Beyond T2 with three-electron density matrices: ClNCO with C–O at 2.3 Å, (8e, 7o)

The model geometry is planar Cs, with these bond lengths in Å: C–O 1.15; C–N 1.20; N–Cl 1.67. Angles: O–C–N 167°, Cl–N–C 141°. Dihedral: O–C–N–Cl 180°. From there C–O is set to 2.3 Å, the pieces moving rigidly. H is the Coulomb Hamiltonian of 8 electrons in the 7 natural orbitals of a ¹A′ CASSCF/cc-pVDZ solution, with 15 inner orbitals (12 a′, 3 a″) kept full. This finite model is defined by its integrals in double precision, and its lower bounds say nothing about the continuum.

Orbitals (Cs labels; main atomic weights):
1 (a′): on C; C 2s 63%, C 2p 27%
2 (a″): π(C–N); N 2p 65%, C 2p 33%
3 (a′): in-plane π(C–N); N 2p 62%, C 2p 26%
4 (a′), 5 (a′): O 2p
6 (a′): in-plane π*(C–N); C 2p 68%, N 2p 23%
7 (a″): π*(C–N); C 2p 64%, N 2p 32%

The determinant Φ with occupations |2222000⟩ lies at −626.3897 hartree. E is H's lowest singlet eigenvalue, in millihartree (mEh) from there, and −E will be called the correlation energy. How much of the gap that the two-electron conditions leave do the four three-electron conditions close, and which of them matter?

Energy bounds are rounded outwards (lower ones down, upper ones up). The gaps and percentages that follow come from the printed numbers, except the last sentence's shares, which are rounded to add up to 100%.

⟨H⟩ is linear in the one- and two-electron density matrices (the moments), so its minimum under conditions that every state obeys is a lower bound, here certified in interval arithmetic. The minimizing moments are called the optimum. With annihilators a, occupations n = a†a and their total N, ⟨B†B⟩ ≥ 0 for any linear combination B of monomials aa (D), a†a† (Q) or a†a (G). For aaa (T1) or a†aa (T2), the three-electron terms cancel in ⟨B†B + BB†⟩ ≥ 0. The moments are spin-invariant, and obey the sum rules ⟨X(N − 8)⟩ = ⟨XS_z⟩ = 0 for X = 1 or a†a.

Full CI (260 ¹A′ functions) gives a state Ψ with the leading weights |2222000⟩ 0.739, |2220200⟩ 0.195, |2112011⟩ 0.017, |2202020⟩ 0.013, |2022002⟩ 0.012, |2110211⟩ 0.0044. Another singlet lies only about 8.8 mEh higher, so an optimum may resemble a mixture of states more than Ψ. Ψ proves E ≤ −104.9565 and is numerically exact, so a lower bound's gap to that is its own slack. With two-electron moments alone:
conditions | E ≥ | gap | gap over −E | seconds
DQG | −123.73 | 18.7735 | 18% | 0.2
DQG+T1 | −112.15 | 7.1935 | 6.9% | 0.3
DQG+T1+T2 | −106.486 | 1.5295 | 1.5% | 2.0

T1 and T2 each ask only that a sum of two squares be positive. With three-electron moments as further unknowns, each square can be held positive alone: ⟨B†B⟩ ≥ 0 for B of type aaa (D3) and a†a†a† (Q3), which add up to T1, and a†aa (E3) and a†a†a (F3), which add up to T2. The sum rules, now also with X = a†a†aa, tie the 56 electron triples to the 28 pairs. The unknowns grow from 365 to 3,903, and the new conditions are matrices of these sizes, by spatial symmetry.
operators | a′ | a″
D3, Q3, spin 1/2 | 60 | 52
D3, Q3, spin 3/2 | 15 | 20
E3, F3, spin 1/2 | 185 | 158
E3, F3, spin 3/2 | 75 | 72

Each line below adds some of them to DQG+T1+T2. An eigenvalue is the least value of a condition's mean square over B with coefficients of norm 1, and the last column has those below −10⁻⁵ of the conditions left out, at the optimum found. That optimum is uncertified. Its three-electron moments do not enter ⟨H⟩ and need not be unique, so one violated inequality can sometimes be mended at no cost, even where the whole condition cannot.
added | E ≥ | gap over −E | share of the DQG+T1+T2 gap closed | seconds | eigenvalues
D3 and Q3 | −106.450 | 1.4% | 2.4% | 38 | E3 −0.0069, F3 −0.0076
E3 | −105.621 | 0.63% | 57% | 43 | Q3 −0.0023, F3 −0.0037
F3 | −105.262 | 0.29% | 80% | 47 | D3 −0.00073, Q3 −0.00010, E3 −0.0015
E3 and F3 | −105.0717 | 0.11% | 92% | 56 | Q3 −0.00007
all four | −105.0434 | 0.083% | 94% | 56 | –

With D3 and Q3, the optimum violates F3, for example on orbitals 1 [on C], 3 [in-plane π(C–N)], 5 [O 2p] and 6 [in-plane π*(C–N)]. Take B₁ = a†₃↑a†₅↑a₅↓ and B₂ = a†₁↑a†₆↑a₅↓.
rounded mean of | Ψ | optimum
B₁†B₁ = (1−n₃↑)(1−n₅↑)n₅↓ = n₅↓ − n₃↑n₅↓ − n₅↑n₅↓ + n₃↑n₅↑n₅↓ | 0.0003 | −0.0002
B₂†B₂ = (1−n₁↑)n₅↓(1−n₆↑) | 0.0012 | −0.0004
B₁†B₂ = n₅↓a†₁↑a†₆↑a₅↑a₃↑ | −0.0003 | 0.0011
The last column's −0.0004 for B₂ is already impossible, and the cross term makes it worse. For B = B₁ − B₂, ⟨B†B⟩ = −0.0002 − 0.0004 − 2×0.0011 = −0.0028, against 0.0021 in Ψ. T2 lets this pass, because the optimum's ⟨BB†⟩ is about 0.042, which makes up for it. Imposing this 2×2 block alone gains next to nothing.

With E3, the optimum violates F3, for example on orbitals 2 [π(C–N)], 3 [in-plane π(C–N)], 4, 5 [O 2p] and 7 [π*(C–N)]. Take B₁ = a†₅↑a†₅↓a₂↓, B₂ = a†₄↑a†₄↓a₂↓ and B₃ = a†₃↑a†₃↓a₇↓.
rounded mean of | Ψ | optimum
B₁†B₁ = n₂↓(1−n₅↑)(1−n₅↓) = n₂↓ − n₂↓n₅↑ − n₂↓n₅↓ + n₂↓n₅↑n₅↓ | 0.7655 | 0.7611
B₂†B₂ = n₂↓(1−n₄↑)(1−n₄↓) | 0.2026 | 0.2016
B₃†B₃ = (1−n₃↑)(1−n₃↓)n₇↓ | 0.0017 | 0.0020
B₁†B₂ = n₂↓a†₄↑a†₄↓a₅↓a₅↑ | −0.3934 | −0.3917
B₁†B₃ = a†₂↓a₅↓a₅↑a†₃↑a†₃↓a₇↓ = a†₂↓a†₃↑a†₃↓a₇↓a₅↓a₅↑ | 0.0000 | 0.0004
B₂†B₃ = a†₂↓a₄↓a₄↑a†₃↑a†₃↓a₇↓ = a†₂↓a†₃↑a†₃↓a₇↓a₄↓a₄↑ | 0.0000 | 0.0016
For B = B₁ + 2B₂ − B₃, the last column gives ⟨B†B⟩ = 0.7611 + 4×0.2016 + 0.0020 − 4×0.3917 − 2×0.0004 − 4×0.0016 = −0.0045, against 0.0040 in Ψ. T2 lets this pass, because the optimum's ⟨BB†⟩ is about 1.0, which makes up for it. Imposing this 3×3 block alone gains next to nothing.

With F3, the optimum violates E3, for example on orbitals 2 [π(C–N)], 4, 5 [O 2p], 6 [in-plane π*(C–N)] and 7 [π*(C–N)]. Take B₁ = a†₇↓a₆↑a₂↑, B₂ = a†₂↓a₇↑a₆↑ and B₃ = a†₆↓a₅↑a₄↑.
rounded mean of | Ψ | optimum
B₁†B₁ = n₂↑n₆↑(1−n₇↓) = n₂↑n₆↑ − n₂↑n₆↑n₇↓ | 0.02060 | 0.02079
B₂†B₂ = (1−n₂↓)n₆↑n₇↑ | 0.00103 | 0.00115
B₃†B₃ = n₄↑n₅↑(1−n₆↓) | 0.00092 | 0.00113
B₁†B₂ = n₆↑a†₂↑a†₂↓a₇↓a₇↑ | −0.00407 | −0.00413
B₁†B₃ = a†₂↑a†₆↑a₇↓a†₆↓a₅↑a₄↑ = −a†₂↑a†₆↑a†₆↓a₇↓a₅↑a₄↑ | 0.00001 | −0.00011
B₂†B₃ = a†₆↑a†₇↑a₂↓a†₆↓a₅↑a₄↑ = a†₆↑a†₆↓a†₇↑a₅↑a₄↑a₂↓ | 0.00000 | 0.00093
For B = B₁ + 4B₂ − 3B₃, the last column gives ⟨B†B⟩ = 0.02079 + 16×0.00115 + 9×0.00113 − 8×0.00413 + 6×0.00011 − 24×0.00093 = −0.00534, against 0.01274 in Ψ. T2 lets this pass, because the optimum's ⟨BB†⟩ is about 14, which makes up for it. Imposing this 3×3 block alone gains next to nothing.

The optima can be compared with Ψ. In this selection, n with no arrow counts both spins, and S is an orbital's spin.
rounded mean of | Ψ | all four | DQG+T1+T2 | DQG
n₁ | 1.983 | 1.983 | 1.980 | 1.924
n₂ | 1.943 | 1.942 | 1.938 | 1.919
n₃ | 1.940 | 1.940 | 1.936 | 1.920
n₄ | 1.582 | 1.581 | 1.576 | 1.583
n₅ | 0.421 | 0.421 | 0.429 | 0.469
n₆ | 0.067 | 0.068 | 0.073 | 0.094
n₇ | 0.064 | 0.064 | 0.069 | 0.091
a†₅↑a†₅↓a₄↓a₄↑ | −0.405 | −0.404 | −0.398 | −0.346
a†₆↑a†₆↓a₃↓a₃↑ | −0.127 | −0.127 | −0.128 | −0.138
a†₇↑a†₇↓a₂↓a₂↑ | −0.124 | −0.124 | −0.127 | −0.139
S₂·S₇ | −0.015 | −0.015 | −0.014 | −0.012
S₃·S₆ | −0.014 | −0.014 | −0.014 | −0.011

So −105.0434 ≤ E ≤ −104.9565. The three-electron conditions divide the gap by about 1.5295/0.0869 = 18, for 28 times the run time. What is left is the sum of the certificate's squares in Ψ. In the one found, before rounding, E3 holds 52%, F3 holds 44% and Q3 holds 4%.